Magnetization curves of an Ising model on the double hcp lattice, with J₁, J₁′, J₁″ and J₂

The infinite double hcp lattice has sites (0,0,0), (0,0,2) of type A and (0,1,−1), (1,0,1) of type B, repeated with periods (1,1,0), (−1,2,0) and (0,0,4), with metric R² = x² + xy + y² + 2z². Each site has a spin σ = ±1, and H = Σ J σᵢσⱼ, counting each pair once, with couplings labelled by symmetry class.

class | R² | example | pairs per site
1 | 3 | (0,0,0) to (1,0,1), A–B | 3
1′ | 3 | (0,0,0) to (1,1,0), A–A | 3/2
1″ | 3 | (1,0,1) to (0,2,1), B–B | 3/2
2 | 6 | (0,0,0) to (0,2,1), A–B | 3

Bound the least energy per site E₀ at each magnetization M from 0 to 1, for (J₁, J₁′, J₁″, J₂) = (3, −3, 2, 1), (6, 7, 6, 2) and (10, 11, 6, 1).

With spatial averages M = ⟨σ⟩ and C = ⟨σᵢσⱼ⟩, the energy per site is E = 3J₁C₁ + (3/2)J₁′C₁′ + (3/2)J₁″C₁″ + 3J₂C₂. An inequality that holds in every state of a small cluster can be averaged over all the cluster's symmetry images. That makes it a linear constraint on these moments in any configuration, periodic or not. Below, a, b, c, … are the values on a cluster's sites, in order, and brackets give the classes of their pairs. Coexisting domains of two structures attain the chord between their points (M, E). Kanamori's method proves a chord to be E₀ by writing E minus the chord as a sum of nonnegative terms. Overall M = (M_A + M_B)/2.

For (3, −3, 2, 1), E = 9C₁ − (9/2)C₁′ + 3C₁″ + 3C₂. A search of periodic cells suggests these structures, with moments (M_A, M_B, C₁, C₁′, C₁″, C₂):
I: σ = −1 on type A and σ = +1 on type B; (−1, 1, −1, 1, 1, −1); M = 0, E = −27/2
II: σ = −1 only where 2x + 2y + 3z ≡ 1, 3 mod 6 (12-site cell); (1, −1/3, −1/3, 1, −1/3, −1/3); M = 1/3, E = −19/2
III: σ = −1 only where 2y + 3z ≡ 1 mod 6 (12-site cell); (1, 1/3, 1/3, 1, −1/3, 1/3); M = 2/3, E = −3/2
IV: σ = +1 everywhere; (1, 1, 1, 1, 1, 1); M = 1, E = 21/2

On the pair a (0,0,0), b (0,2,1) [types AB; in class 2], L₁ = ⟨(1−a)(1−b)⟩ = 1 − M_A − M_B + C₂ ≥ 0.
On (0,0,0), (1,0,1) [types AB; in class 1], L₂ = ⟨(1−a)(1−b)⟩ = 1 − M_A − M_B + C₁ ≥ 0.
On the equilateral triangle a (0,0,0), b (0,−1,1), c (1,0,1) [types ABB; ab, ac in class 1; bc in 1″], ⟨(a+b+c)²⟩ = 3 + 4C₁ + 2C₁″ ≥ 1, as the sum is odd, so L₃ = 1 + 2C₁ + C₁″ ≥ 0.
Chord I–II is exact, as E − (12M − 27/2) = 3L₁ + 3L₂ + 3L₃ + (9/2)(1 − C₁′) ≥ 0.
On (1,0,1), (2,1,1), (0,2,1) [types BBB; all pairs in class 1″], (a+b+c)² ≥ 1 gives L₄ = 1 + 3C₁″ ≥ 0.
Chord II–III is exact, as E − (24M − 35/2) = 3L₁ + 9L₂ + L₄ + (9/2)(1 − C₁′) ≥ 0.
On (1,0,1), (0,2,1) [types BB; in class 1″], L₅ = ⟨(1−a)(1−b)⟩ = 1 − 2M_B + C₁″ ≥ 0.
Chord III–IV is exact, as E − (36M − 51/2) = 3L₁ + 9L₂ + 3L₅ + 6(1 − M_A) + (9/2)(1 − C₁′) ≥ 0.

So in a field, with energy E − hM, M = 0 for 0 < h < 12, M = 1/3 for 12 < h < 24, M = 2/3 for 24 < h < 36 and M = 1 for h > 36. A linear program at fixed M also bounds E₀, starting from the range that the one-site moments leave each term alone (Fréchet's inequalities). The table gives its bound at the M of I, II and III as larger clusters are admitted, and the worst gap there, relative to the 27/2 by which I beats a random arrangement with the same M, which has E = 0.

M | 0 | 1/3 | 2/3 | gap
each term alone (Fréchet) | −39/2 | −23/2 | −3/2 | 44%
plus L on ≤ 3 sites | −27/2 | −19/2 | −3/2 | 0

For (6, 7, 6, 2), E = 18C₁ + (21/2)C₁′ + 9C₁″ + 6C₂. The candidates are:
V: σ = −1 only where y + 2z ≡ 0, 1 mod 4 (16-site cell); (0, 0, −1/3, −1/3, −1/3, 1/3); M = 0, E = −21/2
VI: σ = −1 only where x ≡ 0 mod 3 (12-site cell); (1/3, 1/3, 1/9, −1/3, −1/3, 1/9); M = 1/3, E = −23/6
VII: σ = −1 only where y + 2z ≡ 0 mod 4 (16-site cell); (1/2, 1/2, 0, 0, 0, 2/3); M = 1/2, E = 4
VIII: σ = −1 only where 4x + 3z ≡ 0, 2 mod 12 (12-site cell); (1/3, 1, 1/3, −1/3, 1, 1/3); M = 2/3, E = 27/2
IV: M = 1, E = 87/2

On (2,−1,0), (0,0,0), (1,1,0) [types AAA; all pairs in class 1′], (a+b+c)² ≥ 1 gives L₆ = 1 + 3C₁′ ≥ 0.
On the regular tetrahedron a (2,−1,0), b (0,0,0), c (1,1,0), d (1,0,1) [types AAAB; ad, bd, cd in 1; ab, ac, bc in 1′], ⟨(a+b+c+d−1)²⟩ = 5 − 6M_A − 2M_B + 6C₁ + 6C₁′ ≥ 1, so L₇ = 2 − 3M_A − M_B + 3C₁ + 3C₁′ ≥ 0.
On the regular tetrahedron a (0,0,0), b (0,−1,1), c (1,0,1), d (−1,1,1) [types ABBB; ab, ac, ad in 1; bc, bd, cd in 1″], ⟨(a+b+c+d−1)²⟩ = 5 − 2M_A − 6M_B + 6C₁ + 6C₁″ ≥ 1, so L₈ = 2 − M_A − 3M_B + 3C₁ + 3C₁″ ≥ 0.
On the regular octahedron a (0,0,0), b (1,1,0), c (−1,2,0), d (1,0,1), e (−1,1,1), f (0,2,1) [types AAABBB; ad, ae, bd, bf, ce, cf in 1; ab, ac, bc in 1′; de, df, ef in 1″; af, be, cd in 2], ⟨(a+b+c+d+e+f−1)²⟩ = 7 − 6M_A − 6M_B + 12C₁ + 6C₁′ + 6C₁″ + 6C₂ ≥ 1, so L₉ = 1 − M_A − M_B + 2C₁ + C₁′ + C₁″ + C₂ ≥ 0.
Chord V–VI is exact, as E − (20M − 21/2) = (1/2)L₆ + L₇ + L₈ + 6L₉ ≥ 0.
On (0,0,0), (1,1,0) [types AA; in class 1′], L₁₀ = ⟨(1−a)(1−b)⟩ = 1 − 2M_A + C₁′ ≥ 0.
On the sites of L₉, ⟨(a+b+c+d+e+f−3)²⟩ = 15 − 18M_A − 18M_B + 12C₁ + 6C₁′ + 6C₁″ + 6C₂ ≥ 1, so L₁₁ = 7 − 9M_A − 9M_B + 6C₁ + 3C₁′ + 3C₁″ + 3C₂ ≥ 0.
Chord VI–VII is exact, as E − (47M − 39/2) = (9/8)L₅ + (11/8)L₇ + (5/8)L₈ + (3/8)L₁₀ + 2L₁₁ ≥ 0.
Chord VII–VIII is exact, as E − (57M − 49/2) = (15/4)L₂ + 3L₅ + (3/4)L₇ + (9/4)L₁₀ + 2L₁₁ ≥ 0.
Chord VIII–IV is exact, as E − (90M − 93/2) = 6L₁ + 18L₂ + 9L₅ + (21/2)L₁₀ + 3(1 − M_B) ≥ 0.
So M = 0 for 0 < h < 20, M = 1/3 for 20 < h < 47, M = 1/2 for 47 < h < 57, M = 2/3 for 57 < h < 90 and M = 1 for h > 90. At M = 0 the linear program's bound, with Fréchet's inequalities always kept, drops from −21/2 to −109/10 without L₆ and −37/2 without L₉. No other single L matters there.

For (10, 11, 6, 1), E = 30C₁ + (33/2)C₁′ + 9C₁″ + 3C₂. The candidates are:
V: M = 0, E = −35/2
IX: σ = −1 only where 2x + 2y + 5z ≡ 0, 1, 2, 6 mod 10 (20-site cell); (−1/5, 3/5, −1/3, −1/3, 1/5, 1/5); M = 1/5, E = −131/10
X: σ = −1 only where 4x + 3z ≡ 0, 2, 4, 6 mod 12 (12-site cell); (−1/3, 1, −1/3, −1/3, 1, −1/3); M = 1/3, E = −15/2
XI: σ = −1 only where 2x + 2y + 5z ≡ 0, 1, 2 mod 10 (20-site cell); (1/5, 3/5, −1/5, −1/15, 1/5, 1/3); M = 2/5, E = −43/10
VII: M = 1/2, E = 2
VIII: M = 2/3, E = 29/2
IV: M = 1, E = 117/2

On (0,0,0), (1,1,0), (1,0,1) [types AAB; ac, bc in 1; ab in 1′], (a+b+c)² ≥ 1 gives L₁₂ = 1 + 2C₁ + C₁′ ≥ 0.
Chord V–IX is exact, as E − (22M − 35/2) = (1/2)L₆ + 2L₇ + 2L₈ + 3L₉ + 6L₁₂ ≥ 0.
On a (0,1,−1), b (2,−1,0), c (0,0,0), d (1,1,0), e (1,0,1) [types BAAAB], add these lines, whose means follow the arrows:
  −(c + d) → −2M_A
  −(a + e) → −2M_B
  ac + ad + be + ce + de → 5C₁
  cd → C₁′
  −ab → −C₂
Over 2⁵ states the least sum is −3, so L₁₃ = 3 − 2M_A − 2M_B + 5C₁ + C₁′ − C₂ ≥ 0.
On a (0,1,−1), b (0,0,0), c (1,1,0), d (−1,2,0), e (1,0,1), f (−1,1,1), g (0,2,1) [types BAAABBB], add:
  −2(b + c + d) → −6M_A
  −a − 3(e + f + g) → −10M_B
  ab + ac + ad + be + bf + ce + cg + df + dg → 9C₁
  bc + bd + cd → 3C₁′
  2(ef + eg + fg) → 6C₁″
  bg + cf + de → 3C₂
Over 2⁷ states the least sum is −7, so L₁₄ = 7 − 6M_A − 10M_B + 9C₁ + 3C₁′ + 6C₁″ + 3C₂ ≥ 0.
Chord IX–X is exact, as E − (42M − 43/2) = (3/2)L₅ + (7/2)L₇ + (3/2)L₉ + (3/2)L₁₃ + L₁₄ ≥ 0.
Chord X–XI is exact, as E − (48M − 47/2) = 3L₂ + (3/2)L₅ + 4L₇ + (3/4)L₁₃ + (5/4)L₁₄ ≥ 0.
Chord XI–VII is exact, as E − (63M − 59/2) = (33/4)L₂ + (15/4)L₅ + (9/2)L₇ + (3/4)L₈ + L₁₁ ≥ 0.
Chord VII–VIII is exact, as E − (75M − 71/2) = (51/4)L₂ + 6L₅ + (15/4)L₇ + (9/4)L₁₀ + L₁₁ ≥ 0.
Chord VIII–IV is exact, as E − (132M − 147/2) = 3L₁ + 30L₂ + 9L₅ + (33/2)L₁₀ + 15(1 − M_B) ≥ 0.
So M = 0 for 0 < h < 22, M = 1/5 for 22 < h < 42, M = 1/3 for 42 < h < 48, M = 2/5 for 48 < h < 63, M = 1/2 for 63 < h < 75, M = 2/3 for 75 < h < 132 and M = 1 for h > 132. At M = 0 the linear program's bound drops from −35/2 to −179/10 without L₆, −39/2 without L₉ and −191/10 without L₁₂. No other single L matters there.

The searches whose results were kept took 0.2 s, with candidate clusters and inequalities already listed.